Raising a lower bound with many small moment matrices: 6 electrons in 5 orbitals of thioacetaldehyde with its C2–H7 bond stretched to 1.85 Å

Thioacetaldehyde (C₂H₄S, SMILES CC=S, with its heavy atoms numbered from the left), with its C2–H7 bond stretched from 1.09 to 1.85 Å. Its heavy atoms lie in the xy plane. Bond lengths in Å: C2–S 1.61. We keep 6 electrons in 5 delocalized RHF/cc-pVDZ orbitals, named by their main parts, and freeze the other 26. Filled in the mean field: 1 = σ(C2–H7) + p(S), 2 = πz(C2–S), 3 = σ(C2–H7) − p(S). Empty: 4 = πz*(C2–S), 5 = σ*(C2–H7).

Let a_p and b_p remove an up and a down electron from orbital p, and E_pq = a_p†a_q + b_p†b_q. Then H = Σ h_pq E_pq + ½ Σ (pq|rs) (E_pq E_rs − δ_qr E_ps) is defined by these rounded integrals, with h_pq = h_qp and (pq|rs) = (qp|rs) = (rs|pq). Any others are set to zero. That can drop small repulsion integrals. With that and the rounding, this H is only a model of the active space. Energies are in millihartree.
h11 = −2057, h22 = −2087, h33 = −1885, h44 = −1865, h55 = −1695, h13 = 92, h15 = −202, h24 = −35, h35 = −109
(11|11) = 412, (11|22) = 313, (11|33) = 314, (11|44) = 361, (11|55) = 432, (22|22) = 411, (22|33) = 330, (22|44) = 396, (22|55) = 293, (33|33) = 363, (33|44) = 308, (33|55) = 299, (44|44) = 468, (44|55) = 369, (55|55) = 502
(12|12) = 11, (13|13) = 93, (14|14) = 18, (15|15) = 122, (23|23) = 13, (24|24) = 111, (25|25) = 6, (34|34) = 9, (35|35) = 59, (45|45) = 18
(11|13) = 53, (11|15) = 49, (11|24) = 58, (11|35) = −10, (22|13) = −54, (22|15) = 57, (22|24) = −10, (22|35) = 48, (33|13) = −44, (33|15) = −6, (33|24) = −36, (33|35) = 25, (44|13) = −11, (44|15) = 106, (44|24) = 72, (44|35) = 45, (55|13) = 93, (55|15) = 38, (55|24) = 86, (55|35) = −42
(12|14) = 7, (12|23) = −6, (12|25) = 4, (12|34) = 8, (12|45) = 11, (13|15) = −11, (13|24) = 53, (13|35) = −54, (14|23) = 7, (14|25) = 10, (14|34) = 2, (14|45) = 15, (15|24) = 55, (15|35) = 57, (23|25) = 4, (23|34) = −8, (24|35) = −12, (25|45) = 9, (34|45) = 7

E₀ is the lowest energy of this finite-basis H for 6 electrons with total spin 0. ⟨H⟩ is linear in the moments γ_pq = ⟨E_pq⟩ and Γ(pq|rs) = ⟨E_pq E_rs⟩ − δ_qr γ_ps, the spin-free one- and two-electron reduced density matrices (RDMs). As H is real, we can take the state to be real, with γ_pq = γ_qp and Γ(pq|rs) = Γ(rs|pq) = Γ(qp|sr). Minimizing ⟨H⟩ over all values of the moments that meet a chosen set of necessary conditions is a semidefinite program, and gives a lower bound (the variational 2-RDM method, or bootstrap).

Our operators are the excitations E_pq, the triplet excitations M_pq = √6 b_p†a_q, the singlet pairs S_pq = b_q a_p + b_p a_q, the triplet pairs T_pq = √6 a_q a_p, the hole pairs S† and T†, and c_p = √2 a_p and c†. The square roots only clear fractions. Averaging a state over all directions of its spin leaves γ and Γ unchanged, so we always do so, for trial states too. Then γ and Γ determine the averages of our operators' products. Normal ordering gives
⟨E_pq†E_rs⟩ = δ_pr γ_qs + Γ(qp|rs)
⟨S_pq†S_rs⟩ = Γ(pr|qs) + Γ(ps|qr)

The N-representability conditions that we impose are:
- Sum rules, two for the number of electrons and one for the total spin: Σ γ_pp = 6, Σ_r Γ(pq|rr) = 5γ_pq and Σ_r Γ(pr|rq) = −γ_pq.
- Box bounds: 0 ≤ γ_pp ≤ 2, 0 ≤ Γ(pp|qq) ≤ 4, and any other γ is within ±1 and Γ within ±2.
- ⟨A†A⟩ ≥ 0 for each single operator A above.
- The square O†O has ⟨O†O⟩ ≥ 0 for every real combination O of the operators in a chosen basis, so that their moment matrix ⟨A†B⟩ is positive semidefinite. It has a block for each type of operator, and the constant 1 counts as type E. Complete blocks give the P (S, T), Q (S†, T†) and G (E, M) conditions.

This H is small enough to diagonalize, so we do that first. To make a trial state, we take the main kets of the exact lowest state, and optimize and round their amplitudes. This trial state, which we don't normalize, gives an upper bound. In its kets, pq creates the singlet pair a_p†b_q† + a_q†b_p†, and pp creates a_p†b_p†.
ψ = 100|11 22 33⟩ − 18|11 33 44⟩ − 15|22 33 55⟩ − 10|11 22 55⟩ + 10|13 22 55⟩ + 4|11 24 33⟩ + 3|12 33 45⟩ − 3|15 24 33⟩ + 3|33 44 55⟩ + 2|11 24 35⟩ − 2|13 44 55⟩ + 2|15 33 44⟩ − 2|22 33 44⟩ + |11 24 55⟩ − |11 35 44⟩
Its energy is U ≈ −7344.281, and its correlation energy, counted from its first ket, is 66. The orbitals hold 1.93, 1.92, 1.96, 0.08 and 0.11 electrons. By the gap we mean U minus the lower bound, and by a gain or loss a rise or fall of the lower bound. We also solve with complete blocks beforehand, and use that bound and E₀ to judge our progress and decide when to stop.

We start with these operators in the basis:
Complete blocks: M, S†, T†
The bound is then −7420.1.

Small matrices are cheaper than large ones, so instead of enlarging that basis we now choose small sets of operators of one type, and require each set's own moment matrix to be positive semidefinite. Sets may overlap. A step can start a new set, extend one, or merge two, and its cost is the number of new entries below the diagonal. At each step we look for moves that would rule out the current minimizer, and shortlist them by cheap estimates that use ψ. We try each candidate by solving again, and keep the one that gains most for its cost. Those that we show or work through are picked afterwards: the best of each sort of move, and a random sample of the others. Choices are made before rounding, and ties or very near ties are broken arbitrarily. Gains, losses and computed bounds follow from the rounded gaps, so a very small gain or loss shows as zero. Moments, matrix entries, weights and other diagnostics are each rounded from unrounded values, so they can disagree in the last digits, or show as zero when small. Numbers are computed in floating point unless they are called proved. Proved bounds are rounded outwards, and the windows between them come from the printed numbers, as do percentages. By the minimizer we mean the optimal moments, taken near their analytic centre if they aren't unique.

Steps 1 and 2, showing only what we keep:
step | gap | choice | cost | gain
1 | 75.8 | start {E15, E42} | 1 | 21.1
2 | 54.7 | add E24 to {E15, E42} | 2 | 16.5

The dual solution is a certificate: it writes ⟨H⟩ as the bound plus nonnegative terms, such as weighted squares. A term's slack is its value in ψ, so the slacks add up to the gap and show where the bound, or ψ, falls short. In a tight certificate, an operator's square can therefore have a large weight only if the operator nearly annihilates ψ. A certificate's split into squares isn't unique, so squares that we quote in different places can come from different splits.

Step 3. The gap is 38.2. We try 18 candidates, and show 7.
Slack in each block or other part of the certificate, leaving out any that rounds to zero: E 15.6, M 11.6, S† 6.8, T† 4.2.
Terms with most slack, taking at most one from each block: the square of E15 + 0.6 E24 + 0.4 E42 with weight 88 has 16; the square of M54 − 0.59 M14 − 0.57 M34 − 0.26 M45 + … with weight 22 has 5; the square of S24† + 0.42 S11† + 0.27 S33† + 0.21 S13† + … with weight 63 has 3.3.
The off-diagonal moments that lower the minimizer's energy most, relative to ψ, are Γ(15|24) = −0.51 (−0.16 in ψ; coefficient 110 in ⟨H⟩, counting every term with this moment), γ15 = 0.06 (−0.01 in ψ; coefficient −404 in ⟨H⟩), Γ(15|44) = −0.12 (−0.02 in ψ; coefficient 212 in ⟨H⟩) and Γ(15|15) = −0.42 (−0.28 in ψ; coefficient 122 in ⟨H⟩).
candidate | a violated O | ⟨O†O⟩ | in ψ | cost | gain
add E11 to {E15, E24, E42} | E15 + 0.9 E24 + 0.5 E42 − 0.1 E11 | −0.060 | 0.26 | 3 | 2.4
add E35 to {E15, E24, E42} | E15 − E35 + 0.8 E24 + 0.5 E42 | −0.14 | 0.16 | 3 | 1.5
add E51 to {E15, E24, E42} | E24 + 0.9 E15 + 0.4 E42 + 0.4 E51 | −0.38 | 0.14 | 3 | 15.1
start {E15, E42, E51} | E15 + 0.3 E42 + 0.2 E51 | −0.070 | 0.12 | 3 | 4.0
start {E24, E51} | E24 + 0.3 E51 | −0.027 | 0.16 | 1 | 0.3
start {S11, S13, S55} | S55 + 0.2 S11 + 0.2 S13 | −0.029 | 0.048 | 3 | 0.2
start {S22, S44} | S44 + 0.2 S22 | −0.018 | 0.0080 | 1 | 0.1
We add E51 to {E15, E24, E42}.

Step 4. The gap is 23.06. We try 18 candidates, and show 7.
Terms with most slack: the square of M54 − 0.62 M34 − 0.57 M14 − 0.55 M45 + … with weight 15 has 4.2; the square of E15 + 0.94 E24 + 0.36 E42 + 0.3 E51 with weight 57 has 3.6.
candidate | a violated O | ⟨O†O⟩ | in ψ | cost | gain
add the constant to {E15, E24, E42, E51} | E24 + 0.8 E15 + 0.3 E42 + 0.3 E51 − 0.2 | −0.046 | 0.065 | 4 | 1.87
add E11 to {E15, E24, E42, E51} | E24 + 0.7 E15 + 0.3 E42 + 0.3 E51 − 0.1 E11 | −0.053 | 0.067 | 4 | 2.32
add E22 to {E15, E24, E42, E51} | E24 + 0.8 E15 + 0.3 E42 + 0.3 E51 − 0.1 E22 | −0.063 | 0.058 | 4 | 2.55
add E31 to {E15, E24, E42, E51} | E24 + 0.9 E15 + 0.36 E42 + 0.3 E51 − 0.1 E31 | −0.0022 | 0.064 | 4 | 0.08
add E33 to {E15, E24, E42, E51} | E24 + 0.7 E15 + 0.3 E42 + 0.3 E51 − 0.1 E33 | −0.062 | 0.068 | 4 | 2.75
start {E24, E35, E42} | E24 − E35 + 0.3 E42 | −0.11 | 0.065 | 3 | 0.63
start {S22, S44} | S44 + 0.2 S22 | −0.069 | 0.0080 | 1 | 0.40
We add E33 to {E15, E24, E42, E51}.

Step 5. The gap is 20.31. We try 18 candidates, and show 6.
candidate | a violated O | ⟨O†O⟩ | in ψ | cost | gain
add E13 to {E15, E24, E33, E42, E51} | E24 + 0.5 E15 + 0.3 E42 − 0.2 E13 + 0.2 E51 − 0.07 E33 | −0.0061 | 0.036 | 5 | 0.32
add E35 to {E15, E24, E33, E42, E51} | E24 − E35 + 0.3 E42 | −0.13 | 0.065 | 5 | 2.02
add E44 to {E15, E24, E33, E42, E51} | E15 + 0.4 E44 + 0.2 E51 + 0.1 E42 − 0.05 E33 | −0.029 | 0.043 | 5 | 2.86
add E53 to {E15, E24, E33, E42, E51} | E15 − 0.8 E24 + 0.2 E53 | −0.033 | 0.038 | 5 | 0.90
start {E24, E35, E42} | E24 − E35 + 0.3 E42 | −0.13 | 0.065 | 3 | 1.04
start {S15, S35} | S15 + S35 | −0.017 | 0.030 | 1 | 0.06
We add E44 to {E15, E24, E33, E42, E51}.

Step 6. The gap is 17.45. We try 17 candidates, and show 7.
Slack by part: E 2.2, M 8.8, S† 4.0, T† 2.5.
candidate | a violated O | ⟨O†O⟩ | in ψ | cost | gain
add the constant to {E15, E24, E33, E42, E44, E51} | E24 − 0.23 E33 + 0.22 E42 + 0.11 E51 + 0.36 | −0.0015 | 0.016 | 6 | 0.14
add E35 to {E15, E24, E33, E42, E44, E51} | E24 − E35 + 0.3 E42 | −0.13 | 0.065 | 6 | 2.32
start {E12, E14, E54} | E12 + 0.7 E54 + 0.6 E14 | −0.027 | 0.045 | 3 | 0.11
start {E12, E54} | E12 + 0.7 E54 | −0.011 | 0.043 | 1 | 0.04
start {E14, E32} | E14 + 0.5 E32 | −0.00087 | 0.014 | 1 | 0.00
start {E24, E35, E42} | E24 − E35 + 0.3 E42 | −0.13 | 0.065 | 3 | 1.18
start {S22, S44} | S44 + 0.2 S22 | −0.077 | 0.0080 | 1 | 0.80
We start {S22, S44}.

Step 7. The gap is 16.65. We try 18 candidates, and show 6.
Terms with most slack: the square of M54 − 0.58 M45 − 0.53 M34 + 0.5 M25 + … with weight 10 has 3.3; the square of E24 + 0.69 E15 + 0.28 E42 + 0.26 E44 + … with weight 84 has 2.0.
Off the diagonal, the energy is lowered most by γ15 = 0.021 (−0.012 in ψ; coefficient −404 in ⟨H⟩), Γ(15|24) = −0.23 (−0.16 in ψ; coefficient 110 in ⟨H⟩), Γ(13|55) = −0.13 (−0.09 in ψ; coefficient 186 in ⟨H⟩) and Γ(15|44) = −0.047 (−0.018 in ψ; coefficient 212 in ⟨H⟩).
candidate | a violated O | ⟨O†O⟩ | in ψ | cost | gain
add E11 to {E15, E24, E33, E42, E44, E51} | E24 + 0.2 E42 − 0.12 E33 + 0.12 E51 + 0.1 E44 + 0.07 E11 | −0.00079 | 0.014 | 6 | 0.08
add E22 to {E15, E24, E33, E42, E44, E51} | E15 + 0.3 E44 + 0.17 E51 − 0.16 E33 + 0.13 E22 + 0.12 E42 | −0.0025 | 0.029 | 6 | 0.13
add E35 to {E15, E24, E33, E42, E44, E51} | E24 − 0.9 E35 + 0.3 E42 | −0.12 | 0.060 | 6 | 1.98
add S55 to {S22, S44} | S44 + 0.4 S55 + 0.2 S22 | −0.035 | 0.048 | 2 | 0.42
start {E24, E35, E42} | E24 − 0.9 E35 + 0.3 E42 | −0.12 | 0.060 | 3 | 1.25
start {S11, S13, S55} | S55 + 0.2 S11 + 0.2 S13 | −0.037 | 0.048 | 3 | 0.15
We start {E24, E35, E42}.

Step 8. The gap is 15.40. We try 18 candidates, and show 7.
The minimizer has Γ(55|55) = 0.058 (0.10 in ψ), Γ(15|15) = −0.313 (−0.282 in ψ; coefficient 122 in ⟨H⟩), Γ(11|11) = 1.86, Γ(11|13) = −0.02, Γ(11|33) = 3.69, Γ(13|31) = −1.81 and Γ(15|35) = −0.21. For O = S55 + 0.2 S11 + 0.2 S13,
⟨O†O⟩ = 2Γ(55|55) + 0.08Γ(11|11) + 0.04[Γ(11|33) + Γ(13|31)] + 0.8Γ(15|15) + 0.8Γ(15|35) + 0.16Γ(11|13) = 0.116 + 0.149 + 0.075 − 0.250 − 0.168 − 0.003 = −0.081, against 0.048 in ψ.
candidate | a violated O | ⟨O†O⟩ | in ψ | cost | gain
merge {E15, E24, E33, E42, E44, E51} and {E24, E35, E42} | E24 − 0.6 E35 + 0.5 E15 + 0.3 E42 + 0.1 E51 − 0.05 E33 | −0.020 | 0.026 | 4 | 0.73
add E53 to {E15, E24, E33, E42, E44, E51} | E15 + 0.2 E44 + 0.17 E51 + 0.1 E42 + 0.1 E53 | −0.0081 | 0.0049 | 6 | 0.28
add E33 to {E24, E35, E42} | E24 − 0.7 E35 + 0.23 E42 − 0.04 E33 | −0.0068 | 0.033 | 3 | 0.12
add S15 to {S22, S44} | S44 + 0.6 S15 + 0.2 S22 | −0.041 | 0.028 | 2 | 0.31
add S35 to {S22, S44} | S44 + 0.3 S35 + 0.2 S22 | −0.013 | 0.015 | 2 | 0.11
start {E12, E14, E54} | E12 + 0.9 E14 + 0.8 E54 | −0.026 | 0.050 | 3 | 0.03
start {S11, S13, S55} | S55 + 0.2 S11 + 0.2 S13 | −0.081 | 0.048 | 3 | 0.54
We merge {E15, E24, E33, E42, E44, E51} and {E24, E35, E42}.

Step 9. The gap is 14.67. We try 18 candidates, and show 6.
The minimizer has Γ(24|24) = −0.38 (−0.34 in ψ; coefficient 111 in ⟨H⟩). For A = S44, B = S22 and C = S13,
⟨A†A⟩ = 2Γ(44|44) = 0.1571
⟨A†B⟩ = 2Γ(24|24) = −0.7630, ⟨B†B⟩ = 2Γ(22|22) = 3.706
⟨A†C⟩ = 2Γ(14|34) = −0.049, ⟨B†C⟩ = 2Γ(12|32) = 0.00, ⟨C†C⟩ = Γ(11|33) + Γ(13|31) = 1.88
So O = A + 0.2B + 0.03C has ⟨O†O⟩ = −0.0011, against 0.010 in ψ.
candidate | a violated O | ⟨O†O⟩ | in ψ | cost | gain
add E22 to {E15, E24, E33, E35, E42, E44, E51} | (no short one found with round coefficients and a sizeable violation) | – | – | 7 | 0.07
add S13 to {S22, S44} | S44 + 0.2 S22 + 0.03 S13 | −0.0011 | 0.010 | 2 | 0.01
add S15 to {S22, S44} | S44 + 0.5 S15 + 0.2 S22 | −0.031 | 0.022 | 2 | 0.26
start {E21, E23, E45} | E21 + E45 + 0.8 E23 | −0.015 | 0.13 | 3 | 0.00
start {S11, S13, S55} | S55 + 0.2 S11 + 0.2 S13 | −0.11 | 0.048 | 3 | 1.24
start {S11, S33, S55} | S55 + 0.2 S11 + 0.1 S33 | −0.045 | 0.093 | 3 | 0.20
We start {S11, S13, S55}.

Step 10. The gap is 13.43. We try 18 candidates, and show 7.
The minimizer has Γ(12|45) = −0.11 (−0.05 in ψ; coefficient 22 in ⟨H⟩) and Γ(23|54) = −0.06 (−0.01 in ψ; coefficient 0 in ⟨H⟩). For A = E21, B = E45 and C = E23,
⟨A†A⟩ = γ11 + Γ(12|21) = 0.111
⟨A†B⟩ = Γ(12|45) = −0.1113, ⟨B†B⟩ = γ55 + Γ(45|54) = 0.159
⟨A†C⟩ = γ13 + Γ(12|23) = −0.013, ⟨B†C⟩ = Γ(23|54) = −0.061, ⟨C†C⟩ = γ33 + Γ(23|32) = 0.088
So O = A + B + 0.8C has ⟨O†O⟩ = −0.015, against 0.13 in ψ.
candidate | a violated O | ⟨O†O⟩ | in ψ | cost | gain
merge {S22, S44} and {S11, S13, S55} | S55 + 0.6 S44 + 0.2 S11 + 0.2 S13 | −0.083 | 0.090 | 6 | 0.90
add E53 to {E15, E24, E33, E35, E42, E44, E51} | E15 + 0.2 E44 + 0.16 E51 + 0.1 E42 + 0.1 E53 | −0.014 | 0.0042 | 7 | 0.51
add S55 to {S22, S44} | S44 + 0.4 S55 + 0.2 S22 | −0.041 | 0.048 | 2 | 0.32
add S24 to {S11, S13, S55} | S55 + 0.4 S24 + 0.24 S13 + 0.16 S11 | −0.010 | 0.047 | 3 | 0.10
add S33 to {S11, S13, S55} | S55 + 0.2 S11 + 0.2 S13 + 0.12 S33 | −0.044 | 0.018 | 3 | 1.44
add S35 to {S11, S13, S55} | S55 − 0.4 S35 + 0.2 S13 + 0.16 S11 | −0.022 | 0.051 | 3 | 0.35
start {E21, E23, E45} | E21 + E45 + 0.8 E23 | −0.015 | 0.13 | 3 | 0.00
We add S33 to {S11, S13, S55}.

Step 11. The gap is 11.99. We try 18 candidates, and show 7.
Off the diagonal, the energy is lowered most by Γ(24|55) = −0.06 (−0.01 in ψ; coefficient 172 in ⟨H⟩), Γ(15|24) = −0.24 (−0.16 in ψ; coefficient 110 in ⟨H⟩), γ35 = 0.042 (0.008 in ψ; coefficient −218 in ⟨H⟩) and Γ(15|44) = −0.052 (−0.018 in ψ; coefficient 212 in ⟨H⟩).
candidate | a violated O | ⟨O†O⟩ | in ψ | cost | gain
merge {S22, S44} and {S11, S13, S33, S55} | S55 + 0.6 S44 + 0.2 S11 + 0.2 S13 + 0.1 S33 | −0.11 | 0.057 | 8 | 1.23
add E55 to {E15, E24, E33, E35, E42, E44, E51} | E24 + 0.3 E55 + 0.2 E42 + 0.1 E51 − 0.06 E33 | −0.020 | 0.022 | 7 | 0.65
add S35 to {S11, S13, S33, S55} | S55 − 0.4 S35 + 0.2 S13 + 0.16 S11 + 0.11 S33 | −0.021 | 0.017 | 4 | 0.71
add S44 to {S11, S13, S33, S55} | S55 + 0.7 S44 + 0.2 S11 + 0.2 S13 | −0.075 | 0.11 | 4 | 1.19
start {E12, E45, E54} | E12 + E54 + 0.4 E45 | −0.048 | 0.072 | 3 | 0.32
start {E12, E54} | E12 + 0.9 E54 | −0.018 | 0.048 | 1 | 0.07
start {E14, E32} | E14 + 0.4 E32 | −0.0018 | 0.011 | 1 | 0.00
We add S44 to {S11, S13, S33, S55}.

Step 12. The gap is 10.80. We try 18 candidates, and show 8.
Slack by part: E 1.7, M 4.6, S 0.5, S† 1.6, T† 2.4.
Terms with most slack: the square of E24 + 0.66 E15 + 0.27 E42 − 0.21 E35 + … with weight 106 has 1.7; the square of T23† + 0.79 T12† + 0.79 T25† + 0.66 T14† + … with weight 20 has 1.7.
The minimizer has Γ(24|44) = −0.0029 (−0.017 in ψ; coefficient 144 in ⟨H⟩), Γ(24|24) = −0.3776 (−0.34 in ψ; coefficient 111 in ⟨H⟩), Γ(22|22) = 1.869, Γ(22|24) = 0.0838, Γ(22|44) = 0.0459, Γ(24|42) = −0.0037 and Γ(44|44) = 0.0851. For O = S44 − 0.7 S24 + 0.24 S22,
⟨O†O⟩ = 2Γ(44|44) + 0.49[Γ(22|44) + Γ(24|42)] + 0.1152Γ(22|22) − 2.8Γ(24|44) + 0.96Γ(24|24) − 0.672Γ(22|24) = 0.1702 + 0.0207 + 0.2153 + 0.0081 − 0.3625 − 0.0563 = −0.0045, against 0.033 in ψ.
candidate | a violated O | ⟨O†O⟩ | in ψ | cost | gain
merge {S22, S44} and {S11, S13, S33, S44, S55} | S55 + 0.7 S44 + 0.2 S13 + 0.17 S11 + 0.13 S22 + 0.1 S33 | −0.010 | 0.0083 | 4 | 0.04
add E11 to {E15, E24, E33, E35, E42, E44, E51} | (no short one found with round coefficients and a sizeable violation) | – | – | 7 | 0.27
add E13 to {E15, E24, E33, E35, E42, E44, E51} | E24 − 0.2 E13 + 0.2 E42 − 0.14 E35 + 0.11 E51 − 0.05 E33 | −0.00068 | 0.020 | 7 | 0.11
add E55 to {E15, E24, E33, E35, E42, E44, E51} | E24 + 0.3 E55 + 0.2 E42 + 0.1 E51 − 0.07 E33 | −0.027 | 0.023 | 7 | 1.24
add S24 to {S22, S44} | S44 − 0.7 S24 + 0.24 S22 | −0.0045 | 0.033 | 2 | 0.00
add S15 to {S11, S13, S33, S44, S55} | S55 + 0.24 S13 − 0.2 S15 + 0.15 S11 + 0.1 S33 | −0.0016 | 0.011 | 5 | 0.07
add S22 to {S11, S13, S33, S44, S55} | S55 + 0.7 S44 + 0.2 S13 + 0.17 S11 + 0.13 S22 + 0.1 S33 | −0.010 | 0.0083 | 5 | 0.04
start {E12, E14, E54} | E12 + 0.8 E14 + 0.8 E54 | −0.040 | 0.049 | 3 | 0.27
We add E55 to {E15, E24, E33, E35, E42, E44, E51}.

Step 13. The gap is 9.56. We try 16 candidates, and show 6.
candidate | a violated O | ⟨O†O⟩ | in ψ | cost | gain
merge {S22, S44} and {S11, S13, S33, S44, S55} | S55 + 0.8 S44 + 0.2 S11 + 0.2 S13 + 0.17 S22 + 0.1 S33 | −0.028 | 0.017 | 4 | 0.14
add E31 to {E15, E24, E33, E35, E42, E44, E51, E55} | E24 + 0.5 E31 + 0.4 E55 + 0.2 E42 + 0.1 E51 − 0.05 E33 | −0.014 | 0.012 | 8 | 0.43
add S24 to {S11, S13, S33, S44, S55} | S55 + 0.23 S13 − 0.2 S24 + 0.16 S11 + 0.13 S44 + 0.1 S33 | −0.00081 | 0.012 | 5 | 0.00
add S35 to {S11, S13, S33, S44, S55} | S55 − 0.4 S35 + 0.2 S13 + 0.16 S11 + 0.1 S33 | −0.016 | 0.016 | 5 | 0.55
start {E12, E54} | E12 + 0.9 E54 | −0.013 | 0.048 | 1 | 0.03
start {E14, E21, E45} | E14 + 0.57 E45 + 0.5 E21 | −0.00044 | 0.033 | 3 | 0.00
We add S35 to {S11, S13, S33, S44, S55}.

Step 14. The gap is 9.01. We try 15 candidates, and show 6.
The minimizer has Γ(12|45) = −0.106 (−0.05 in ψ; coefficient 22 in ⟨H⟩), γ22 = 1.896, γ44 = 0.109, Γ(12|21) = −1.809 and Γ(45|54) = −0.016. For O = E12 + E54,
⟨O†O⟩ = [γ22 + Γ(12|21)] + [γ44 + Γ(45|54)] + 2Γ(12|45) = 0.087 + 0.093 − 0.212 = −0.032, against 0.053 in ψ.
candidate | a violated O | ⟨O†O⟩ | in ψ | cost | gain
merge {S22, S44} and {S11, S13, S33, S35, S44, S55} | (no short one found with round coefficients and a sizeable violation) | – | – | 5 | 0.15
add the constant to {E15, E24, E33, E35, E42, E44, E51, E55} | (no short one found with round coefficients and a sizeable violation) | – | – | 8 | 0.11
add E13 to {E15, E24, E33, E35, E42, E44, E51, E55} | (no short one found with round coefficients and a sizeable violation) | – | – | 8 | 0.07
add E31 to {E15, E24, E33, E35, E42, E44, E51, E55} | E24 + 0.6 E31 + 0.4 E55 + 0.2 E42 + 0.1 E51 − 0.05 E33 | −0.015 | 0.011 | 8 | 0.41
add E53 to {E15, E24, E33, E35, E42, E44, E51, E55} | E15 + 0.3 E44 + 0.16 E51 + 0.1 E42 + 0.1 E53 | −0.013 | 0.0081 | 8 | 0.60
start {E12, E54} | E12 + E54 | −0.032 | 0.053 | 1 | 0.19
We start {E12, E54}.

Step 15. The gap is 8.82. We try 18 candidates, and show 8.
Off the diagonal, the energy is lowered most by Γ(15|24) = −0.24 (−0.16 in ψ; coefficient 110 in ⟨H⟩), Γ(15|44) = −0.05 (−0.02 in ψ; coefficient 212 in ⟨H⟩) and Γ(13|55) = −0.108 (−0.089 in ψ; coefficient 186 in ⟨H⟩).
The minimizer has Γ(15|44) = −0.05 (−0.02 in ψ; coefficient 212 in ⟨H⟩) and Γ(15|24) = −0.24 (−0.16 in ψ; coefficient 110 in ⟨H⟩). For A = S45, B = S14 and C = S12,
⟨A†A⟩ = Γ(44|55) + Γ(45|54) = 0.0652
⟨A†B⟩ = Γ(14|45) + Γ(15|44) = −0.0496, ⟨B†B⟩ = Γ(11|44) + Γ(14|41) = 0.062
⟨A†C⟩ = Γ(14|25) + Γ(15|24) = −0.292, ⟨B†C⟩ = Γ(11|24) + Γ(12|41) = 0.057, ⟨C†C⟩ = Γ(11|22) + Γ(12|21) = 1.87
So O = A + 0.6B + 0.14C has ⟨O†O⟩ = −0.0075, against 0.027 in ψ.
candidate | a violated O | ⟨O†O⟩ | in ψ | cost | gain
merge {S22, S44} and {S11, S13, S33, S35, S44, S55} | (no short one found with round coefficients and a sizeable violation) | – | – | 5 | 0.14
add the constant to {E15, E24, E33, E35, E42, E44, E51, E55} | (no short one found with round coefficients and a sizeable violation) | – | – | 8 | 0.12
add E13 to {E15, E24, E33, E35, E42, E44, E51, E55} | E24 + 0.23 E55 + 0.2 E13 + 0.2 E42 + 0.12 E51 − 0.05 E33 | −0.0010 | 0.014 | 8 | 0.08
add E31 to {E15, E24, E33, E35, E42, E44, E51, E55} | E24 + 0.5 E31 + 0.4 E55 + 0.2 E42 + 0.1 E51 − 0.05 E33 | −0.019 | 0.012 | 8 | 0.64
add E32 to {E12, E54} | E12 + 0.9 E54 − 0.1 E32 | −0.00035 | 0.041 | 2 | 0.01
add S15 to {S11, S13, S33, S35, S44, S55} | S55 − 0.7 S15 − 0.6 S35 + 0.2 S13 + 0.15 S11 + 0.1 S33 | −0.030 | 0.016 | 6 | 0.45
add S24 to {S11, S13, S33, S35, S44, S55} | (no short one found with round coefficients and a sizeable violation) | – | – | 6 | 0.01
start {S12, S14, S45} | S45 + 0.6 S14 + 0.14 S12 | −0.0075 | 0.027 | 3 | 0.03
We add E31 to {E15, E24, E33, E35, E42, E44, E51, E55}.

Steps 16 to 23, showing only what we keep:
step | gap | choice | cost | gain
16 | 8.18 | add S15 to {S11, S13, S33, S35, S44, S55} | 6 | 0.73
17 | 7.45 | merge {S22, S44} and {S11, S13, S15, S33, S35, S44, S55} | 6 | 0.54
18 | 6.91 | add E53 to {E15, E24, E31, E33, E35, E42, E44, E51, E55} | 9 | 0.68
19 | 6.23 | add E22 to {E15, E24, E31, E33, E35, E42, E44, E51, E53, E55} | 10 | 0.52
20 | 5.71 | add the constant to {E15, E22, E24, E31, E33, E35, E42, E44, E51, E53, E55} | 11 | 0.68
21 | 5.03 | start {E14, E25, E41} | 3 | 0.20
22 | 4.83 | add E25 to {E12, E54} | 2 | 0.14
23 | 4.69 | add E13 to {1, E15, E22, E24, E31, E33, E35, E42, E44, E51, E53, E55} | 12 | 0.65

We stop here, because the gap meets our target of 4.21. We did try 18 more candidates, which would have gained up to 0.10, but we leave them out. We end with 4 sets and 112 entries, for which the bound is −7348.32 and the gap is 4.04:
set | loss if removed
E14, E25, E41 | 0.27
E12, E25, E54 | 0.30
1, E13, E15, E22, E24, E31, E33, E35, E42, E44, E51, E53, E55 | 71.8
S11, S13, S15, S22, S33, S35, S44, S55 | 1.61
Merging all the sets of each type would take 181 entries and leave a gap of 3.99.

Completing every block, which gives all of P, Q and G, would leave a gap of 3.45. Adding the T1 and T2 conditions as well, ⟨O†O + OO†⟩ ≥ 0 for every cubic O, would leave 0.888.

The sum-of-squares certificate for the conditions that we chose, rounded to rational numbers and verified in exact arithmetic, proves E₀ ≥ −7348.33. These are some of its main squares:
weight | operator | slack
154 | E15 + 0.46 E24 + 0.32 E35 + 0.25 E44 + … | 0.77
114 | E24 − 0.52 E22 − 0.5 E35 + 1.56 + … | 0.40
53 | E22 + 0.97 E44 + 0.19 E33 − 2.37 + … | 0.14
38 | S11† + 0.67 S33† + 0.23 S55† − 0.18 S15† + … | 0.23
30 | T34† − 0.96 T14† − 0.47 T25† + 0.03 T12† + … | 0.08
19 | M24 − 0.82 M44 + 0.4 M15 − 0.35 M31 + … | 0.25
Since E15 puts an electron into the nearly full σ(C2–H7) + p(S), it nearly annihilates ψ, and its square averages to only 0.077 there.
The sum E22 + E44 counts the electrons in πz(C2–S) and πz*(C2–S) together, and that number fluctuates much less than its parts: its variance is 0.0014 in ψ, against 0.14 for E22 alone.
To see why S11† and S55† go together, note that S11†|22 33 55⟩ = S55†|11 22 33⟩. These kets have amplitudes −15 and 100 in ψ, so they cancel in S11† + 0.15 S55†. Its square averages to 0.0018 in ψ, against 0.086 for S11† alone.

With the trial state, we have proved −7348.33 ≤ E₀ ≤ −7344.28, a window of 4.05, or 6.1% of ψ's correlation energy. Our earlier diagonalization gave E₀ ≈ −7345.12, so the lower bound is off by 3.21 and the upper by 0.84.